Bound states of a network with six attractive vertices and two leads

The wires are AB, AD, AI, BC, CN, EF, EG, GH, GI, GJ, LN of length 1; CM, DE, IK, JK, JL, LM of length 2. Half-infinite leads start at B and G. A continuous ψ has the energy ∫ψ′² + Σαψ(vertex)², with α = −2 at A, G, I, J, M and N; α = 0 at E, F and H; α = 1 at B, C, D, K and L. Count the levels λ = −κ² below the continuum, and bound them.

Bounds on λ and κ are rounded outwards (lower ones down, upper ones up), and for the supersolution κ coth κℓ is rounded down and κ/sinh κℓ up. Percentages and factors come from the printed bounds, and are rounded up.

For given vertex values, named after the vertices, the least energy is approached with ψ linear on the wires and nearly constant on the leads:

A² + 3B² + 7C²/2 + 5D²/2 + 5E²/2 + F² + 2G² + H² + I²/2 + 2K² + 3L² − M² − 2AB − 2AD − 2AI − 2BC − CM − 2CN − DE − 2EF − 2EG − 2GH − 2GI − 2GJ − IK − JK − JL − LM − 2LN
= (F − E)² + (H − G)² + 3(B − A/3 − C/3)² + (5/2)(D − 2A/5 − E/5)² + (7/5)(E − A/7 − 5G/7)² + 2(K − I/4 − J/4)² − (M + C/2 + L/2)² + (5/21)(A − 7C/5 − 3G/5 − 21I/5)² + (1/5)(G − C − 8I − 5J)² − (133/8)(I + 24C/133 + 65J/133)² − (307/266)(J − 124C/307 + 133L/307)² + (4273/1228)(C + 59L/4273 − 1228N/4273)² + (14810/4273)(L − 2107N/7405)² − (4206/7405)N².

With four negative squares, there are exactly four negative levels.

Cutting every wire at its midpoint lowers all levels, and forcing ψ = 0 at a vertex's neighbours raises the lowest. Either way, each attractive vertex is left at the centre of a star, whose κ solves one equation.

vertex | cut star | pinned star
A | κ[3 tanh(κ/2)] = 2, κ ≤ 1.223 | unbound: Σ1/ℓ = 3 ≥ 2
G | κ[1 + 4 tanh(κ/2)] = 2, κ ≤ 0.796 | unbound: Σ1/ℓ = 4 ≥ 2
I | κ[2 tanh(κ/2) + tanh(κ)] = 2, κ ≤ 1.107 | unbound: Σ1/ℓ = 5/2 ≥ 2
J | κ[tanh(κ/2) + 2 tanh(κ)] = 2, κ ≤ 1.005 | unbound: Σ1/ℓ = 2 ≥ 2
M | κ[2 tanh(κ)] = 2, κ ≤ 1.2 | κ[2 coth(2κ)] = 2, κ ≥ 0.957
N | κ[2 tanh(κ/2)] = 2, κ ≤ 1.544 | unbound: Σ1/ℓ = 2 ≥ 2

So −2.39 ≤ λ₁ ≤ −0.915.

For given vertex values, the least energy plus κ²∫ψ² is a quadratic form. Its matrix Q has the diagonal α + κ×(leads) + Σκ coth κℓ and the off-diagonals −κ/sinh κℓ. At κ = 1.01, (κ coth κℓ, κ/sinh κℓ) is (1.318, 0.849) for ℓ = 1; (1.046, 0.273) for ℓ = 2. Rounded down and applied to (3, 2, 4, 1, 1, 1, 2, 2, 3, 3, 1, 4, 24, 11), Q gives

A: 1.954×3 − 0.849×(2 + 1 + 3) = 0.768
B: 4.646×2 − 0.849×(3 + 4) = 3.349
C: 4.682×4 − 0.849×(2 + 11) − 0.273×24 = 1.139
D: 3.364×1 − 0.849×3 − 0.273×1 = 0.544
E: 3.682×1 − 0.273×1 − 0.849×(1 + 2) = 0.862
F: 1.318×1 − 0.849×1 = 0.469
G: 4.282×2 − 0.849×(1 + 2 + 3 + 3) = 0.923
H: 1.318×2 − 0.849×2 = 0.938
I: 1.682×3 − 0.849×(3 + 2) − 0.273×1 = 0.528
J: 1.410×3 − 0.849×2 − 0.273×(1 + 4) = 1.167
K: 3.092×1 − 0.273×(3 + 3) = 1.454
L: 4.410×4 − 0.273×(3 + 24) − 0.849×11 = 0.93
M: 0.092×24 − 0.273×(4 + 4) = 0.024
N: 0.636×11 − 0.849×(4 + 4) = 0.204

Such a positive vector with no negative row (a supersolution) makes Q positive semidefinite, so λ₁ ≥ −1.0201. In general Q has one negative pivot for each level below −κ². Take the pivots from A to N.

At κ = 1 they are 1.94, 4.25, 4.49, 2.94, 3.64, 1.11, 4.02, 1.13, 0.985, 1.13, 2.90, 4.32, 0.040, 0.012, and at 0.999 the negative one is N's −0.0052, so −1.0000 ≤ λ₁ ≤ −0.9980.
At κ = 0.812 they are 1.63, 3.74, 4.08, 2.53, 3.26, 0.963, 3.34, 0.969, 0.290, 0.334, 0.949, 3.13, −0.320, 0.0043, and at 0.811 the negative ones are M's −0.32 and N's −0.011, so −0.6594 ≤ λ₂ ≤ −0.6577.
At κ = 0.741 they are 1.53, 3.55, 3.94, 2.36, 3.12, 0.909, 3.10, 0.907, −0.012, 11.3, 3.73, 3.78, −0.419, 0.00073, and at 0.74 the negative ones are I's −0.017, M's −0.42 and N's −0.00085, so −0.5491 ≤ λ₃ ≤ −0.5476.
At κ = 0.483 they are 1.23, 2.88, 3.48, 1.76, 2.69, 0.733, 2.28, 0.671, −1.56, 0.065, 1.62, −0.860, −0.724, 0.069, and at 0.482 the negative ones are I's −1.6, L's −1.2, M's −0.74 and N's −0.021, so −0.23329 ≤ λ₄ ≤ −0.23232.

Against those upper bounds, κ² of the deepest cut stars overstates the binding energies by at most a factor of 2.4, a factor of 2.3, a factor of 2.7 and a factor of 5.3, and the supersolution, with κ set just above the numerical ground state's, overstates the first by at most 2.3%.